Boundary terms in a cluster bound for the ionic t–V model on the decorated diamond lattice at n = 1/2

Spinless fermions move on an infinite three-dimensional lattice with sites A, B, C, D, E and F in each cell. Each cell's bonds, with the far end's cell offset in brackets, are A–C, B–C, B–D, B–E, B–F, D–A(1,0,0), E–A(0,1,0), F–A(0,0,1). Coordination numbers are 4 for A and B, and 2 for C, D, E and F.

  H = Σ_bonds [−t T_ij + V q_i q_j] + Σ_sites ε q_i,

with T_ij = c†_i c_j + h.c. and q_i = n_i − ½. Here t = 1 and V = 6; ε = −0.5 on A and B; ε = 0.5 on C, D, E and F. There are n = 1/2 fermions per site, or 3 per cell, and e is the ground-state energy per site.

Take the cluster B011 C011 D011 E011 F011 E101 F110 A111 C111, with sites numbered 1 to 9 in that order. Sites are named by position, so B100 is site B of cell (1,0,0). Which equalities between the means of equivalent operators raise its lower bound on e most, once the weights of H's own terms are optimized?

Bounds are rounded outwards (lower ones down, upper ones up). Gaps and percentages come from the printed numbers.

Averaging a ground state over the lattice's symmetries keeps its energy and gives equivalent terms equal means. The equivalent sites are A ~ B and C ~ D ~ E ~ F. So if a cluster operator h has the same total coefficient, for each type of term, as one cell of H − μ Σ q_i, then 6e = ⟨h⟩, which is at least the lowest level λ of h over all sectors of particle number. Each bound has its own best μ, and a cluster's means refer to a mixture of the lowest states of h with the right density. The cluster has the bonds 12 13 14 15 38 68 78 89. Equal weights give
  h = −(T_12 + T_13 + T_14 + T_15 + T_38 + T_68 + T_78 + T_89) + 6(q_1 q_2 + q_1 q_3 + q_1 q_4 + q_1 q_5 + q_3 q_8 + q_6 q_8 + q_7 q_8 + q_8 q_9) − 0.5(q_1 + q_8) + (2/7)(q_2 + q_3 + q_4 + q_5 + q_6 + q_7 + q_9) − μ[(q_1 + q_8) + (4/7)(q_2 + q_3 + q_4 + q_5 + q_6 + q_7 + q_9)],
and e ≥ −2.13615 at μ ≈ 1.39. The largest sector has 126 states. Some of the means that should agree are (uncertified)
  T_12 0.209, T_13 0.158.
The optimized weights, at μ = 1.42, round to
  h = −6.08(T_12 + T_14 + T_15 + T_68 + T_78 + T_89)/6 − 1.92(T_13 + T_38)/2 + 9.23(q_1 q_2 + q_1 q_4 + q_1 q_5 + q_6 q_8 + q_7 q_8 + q_8 q_9)/6 + 38.77(q_1 q_3 + q_3 q_8)/2 − 3.84(q_1 + q_8)/2 − 0.98(q_2 + q_4 + q_5 + q_6 + q_7 + q_9)/6 − 2.7 q_3.
With 0, 1, 2, … fermions the lowest levels are about 15.76, −6.55, −12.723, −12.17, −11.66, −11.30, −11.91, −12.726, −8.72, 8.24. The proved minimum gives e ≥ −12.72613/6 ≥ −2.12103. A separate certificate, not shown, has less rounded coefficients, and its own minimum over all particle numbers gives −2.12080.

Upper bounds come from trial states. Uncorrelated sites, filled at random so as to minimize just the on-site terms, have energy −7/6. A Hartree–Fock state in a doubled cell (densities that differ by up to 0.94 on equivalent sites) gives e ≤ −1.64880. Separate rods holding 7/8 of the bonds, in matrix-product states of bond dimension 50, give e ≤ −1.70205. Large domains of trial states with densities 1/3 and 2/3 give e ≤ −2.10904. A gap is the distance from a lower bound to −2.10904, relative to the energy −7/6 + 2.10904 ≈ 0.94237 gained over the uncorrelated sites.

If operators O₁ and O₂ are equivalent in the lattice, a multiple of O₁ − O₂ may be added to h, and the best one forces ⟨O₁⟩ = ⟨O₂⟩. Below, operators are averaged over the permutations generated by (7 9), (6 7), (4 5), (2 4) and (1 8)(2 6)(4 7)(5 9). For the four types of operator whose means disagree most, among simple ones on up to three orbitals, imposing just the most violated relation gives
  q_2 T_14 − q_2 T_13, with mean 0.013: e ≥ −2.11896;
  q_2 q_4 − q_2 q_3, with mean 0.005: e ≥ −2.11388;
  T_23 − T_24, with mean 0.004: e ≥ −2.11983;
  q_3 T_24 − q_2 T_45, with mean 0.003: e ≥ −2.11778.
Each step below makes such trials and keeps the best, reoptimizing all coefficients. An arrow is a translation, and ~ another symmetry.
step | O₁ | O₂ | their sites | ⟨O₁⟩, ⟨O₂⟩ before | both after | lower bound | its rise as a share of the starting gap
1 | q_2 q_4 | q_2 q_3 | C011 E011 ~ C011 D011 | 0.240, 0.235 | 0.236 | −2.11388 | 59%
2 | q_2 T_14 | q_2 T_13 | C011 B011 E011 ~ C011 B011 D011 | 0.016, −0.009 | 0.006 | −2.11121 | 23%
3 | q_2 T_45 | q_2 T_34 | C011 E011 F011 ~ C011 D011 E011 | −0.003, −0.007 | −0.006 | −2.11092 | 2.5%
4 | T_24 | T_23 | C011 E011 ~ C011 D011 | 0.004, −0.003 | −0.002 | −2.11081 | 0.9%

Optimizing the weights of H's terms imposes 3 relations and gives −2.12080. Whole families add to that:
family | more relations | lower bound | share of that gap closed
+ q_i q_j | 1 | −2.11388 | 59%
+ q_k T_ij | 5 | −2.11555 | 45%
+ q_k q_i q_j | 2 | −2.11958 | 10%
+ T_ij | 1 | −2.11983 | 8.2%
+ the families on up to two orbitals together | 2 | −2.11331 | 64%
+ the families on up to three orbitals together | 9 | −2.11074 | 86%
The single families' largest mismatches at the optimized weights are q_2 q_4 0.240 against q_2 q_3 0.235; q_2 T_14 0.012 against q_2 T_13 −0.001; q_2 q_3 q_4 −0.003 against q_2 q_4 q_5 −0.004; T_23 −0.002 against T_24 −0.006.
The last row took 0.5 s from a warm start, and the four chosen relations reach 99.3% of its gain over their starting point.

Result: −2.11074 ≤ e ≤ −2.10904, a gap of 0.18%. The lower bound comes from adding the families on up to three orbitals together, by a separate certificate that is not shown. The best single-domain mean-field energy found, −1.64880, is too high by 0.46024 to 0.46194.